Temple's bound for an electron and 13 charges in a centred cuboctahedron

Centre 1 (charge 2) is at the origin; centres 2–13 (charge −0.25) are 3 from the origin along the permutations of (±1,±1,0). They are held fixed. An electron in ℝ³, at distances r₁, …, r₁₃ from them, has H = −½Δ − 2/r₁ + 0.25/r₂ + … + 0.25/r₁₃ in atomic units. We enclose its ground energy E from a trial function's mean ⟨H⟩ and variance σ².

Bounds are rounded outwards (lower ones down, upper ones up), and gaps come from the printed numbers. Each basis's ⟨H⟩ and Eckart's numerator are rounded up, and ρ and Eckart's denominator down.

The point group Oh makes the sites within {2–13} equivalent. The distances, which the sums use unrounded, are
site | to 1 | to 2–13 | others' charge/distance, summed | ⟨H⟩ in its 1s orbital
1 | – | 3 (×12) | −1.00 | −1.00
2 | 3 | 3 (×4), 4.24 (×2), 5.20 (×4), 6 | −0.0186 | –

The ground state has no node, so the group leaves it unchanged, and all trial functions below are invariant too. If ρ is at most the next level of that symmetry, then ⟨(H−E)(H−ρ)⟩ ≥ 0, so E ≥ ⟨H⟩ − σ²/(ρ − ⟨H⟩) once ⟨H⟩ < ρ. Birman–Schwinger with N Sturmian shells on each of the 13 sites and a bounded tail certifies these floors under the first three such levels:
N | lowest | second | third | time
2 | −1.98 | −0.225 | −0.223 | 20 ms
4 | −1.59 | −0.0808 | −0.0801 | 40 ms
6 | −1.33 | −0.0412 | −0.0409 | 50 ms
8 | −1.20 | −0.0250 | −0.0247 | 0.1 s
12 | −1.10 | −0.0120 | −0.0119 | 0.5 s
18 | −1.040 | −0.005585 | −0.005541 | 7.6 s
So take ρ = −0.00559.

As a first trial function u, add up
e^(−0.2r₁²) + 8e^(−r₁²) + 10e^(−6r₁²).
With T = −½Δ and V = T − H, normalized u has ⟨T⟩ = 1.680, ⟨V⟩ = 2.634, ‖Tu‖² = 10.01, 2⟨Tu,Vu⟩ = 23.84 and ⟨V²⟩ = 18.60. So ⟨H⟩ is in [−0.954, −0.953] and σ² = ‖Hu‖² − ⟨H⟩² ≈ 10.01 − 23.84 + 18.60 − 0.91, from unrounded integrals, is at most 3.86, which gives E ≥ −0.954 − 3.86/0.94741 ≥ −5.03.

Now give each site Gaussians with exponents 0.05×2.5ʲ, j = 0–31 for s, 1–10 for p, 1–6 for d and 2–4 for f, and keep their combinations of that symmetry; the interval integrals take 63 s. Temple uses the Ritz vector, and Lehmann's bound is Temple's maximized over the basis, which grows in j or in angular momentum, whichever gives the smaller σ². The split is the percentage of σ² within 0.08 of a site, from 0.08 to 0.8, and beyond 0.8 (uncertified).
basis | size | ⟨H⟩ | σ² ≤ | split | Temple | Lehmann | its gap/(−E)
s, j≤3 | 8 | −0.6778 | 3.22 | 38/53/9 | −5.468 | −4.019 | 334%
sp, j≤3 | 11 | −0.6876 | 3.31 | 38/53/9 | −5.541 | −4.012 | 332%
spd, j≤3 | 17 | −0.7087 | 3.50 | 39/52/9 | −5.687 | −3.999 | 329%
spd, j≤6 | 32 | −0.9870 | 3.60 | 87/13/<1 | −4.656 | −3.075 | 209%
spd, j≤10 | 44 | −0.9999 | 0.794 | 99/1/<1 | −1.799 | −1.634 | 63%
spd, j≤15 | 54 | −1.0000 | 0.0842 | 100/<1/<1 | −1.085 | −1.081 | 8.1%
spd, j≤20 | 64 | −1.00005 | 0.00859 | 100/<1/<1 | −1.0087 | −1.0086 | 0.85%
spd, j≤25 | 74 | −1.000056 | 0.000909 | 96/1/3 | −1.00098 | −1.00096 | 0.090%
spd, j≤31 | 86 | −1.0000561 | 9.70×10⁻⁵ | 60/10/30 | −1.000154 | −1.000149 | 0.0093%
spdf, j≤31 | 92 | −1.0000565 | 9.03×10⁻⁵ | 63/9/28 | −1.000148 | −1.000146 | 0.0089%
In the last row Temple's bound is 9.03×10⁻⁵/0.994 ≈ 9.1×10⁻⁵ under ⟨H⟩, and beats the Sturmian floor −1.040.

Raising the top exponent from 46566 to 4.5×10⁶ divides σ² by 9.8 and lifts Temple's bound by 0.076, while the unrounded ⟨H⟩ moves by 7×10⁻⁸. A missing cusp costs variance in proportion to (charge × ψ)² at the site. The best ψ has |ψ| = 1.6 at {1} and |ψ| = 0.0035 at {2–13}, which, counting every site, predicts shares of 100% and <1%; within 0.08 of the sites, the row spd, j≤15 has 100% and <1%.

Leaving out some of the 92 functions moves the two unrounded bounds as follows:
left out | ⟨H⟩ rises by | Lehmann falls by
j>10 | 6.3×10⁻⁵ | 0.63
exponents up to 0.125 | 4.9×10⁻⁷ | 3.0×10⁻⁶
p | 1.9×10⁻⁶ | 1.4×10⁻⁵
d | 2.3×10⁻⁷ | 1.7×10⁻⁶
f | 3.5×10⁻⁷ | 3.0×10⁻⁶
those on {1} | 0.50 | 3.5
those on {2–13} | 1.6×10⁻⁵ | 8.0×10⁻⁵

With ρ = −0.225 from N = 2, Temple's last gap would be 0.00012 in place of 9.1×10⁻⁵. Lehmann's method can't use the third floor, −0.00555, as the second Ritz value, 0.1694, isn't clearly under it. By Eckart's inequality, at most (⟨H⟩ − E)/(ρ − E) ≤ 9.0×10⁻⁵/0.994 ≤ 9.1×10⁻⁵ of the last Ritz vector's squared norm lies outside the true state. Altogether −1.000146 ≤ E ≤ −1.0000565.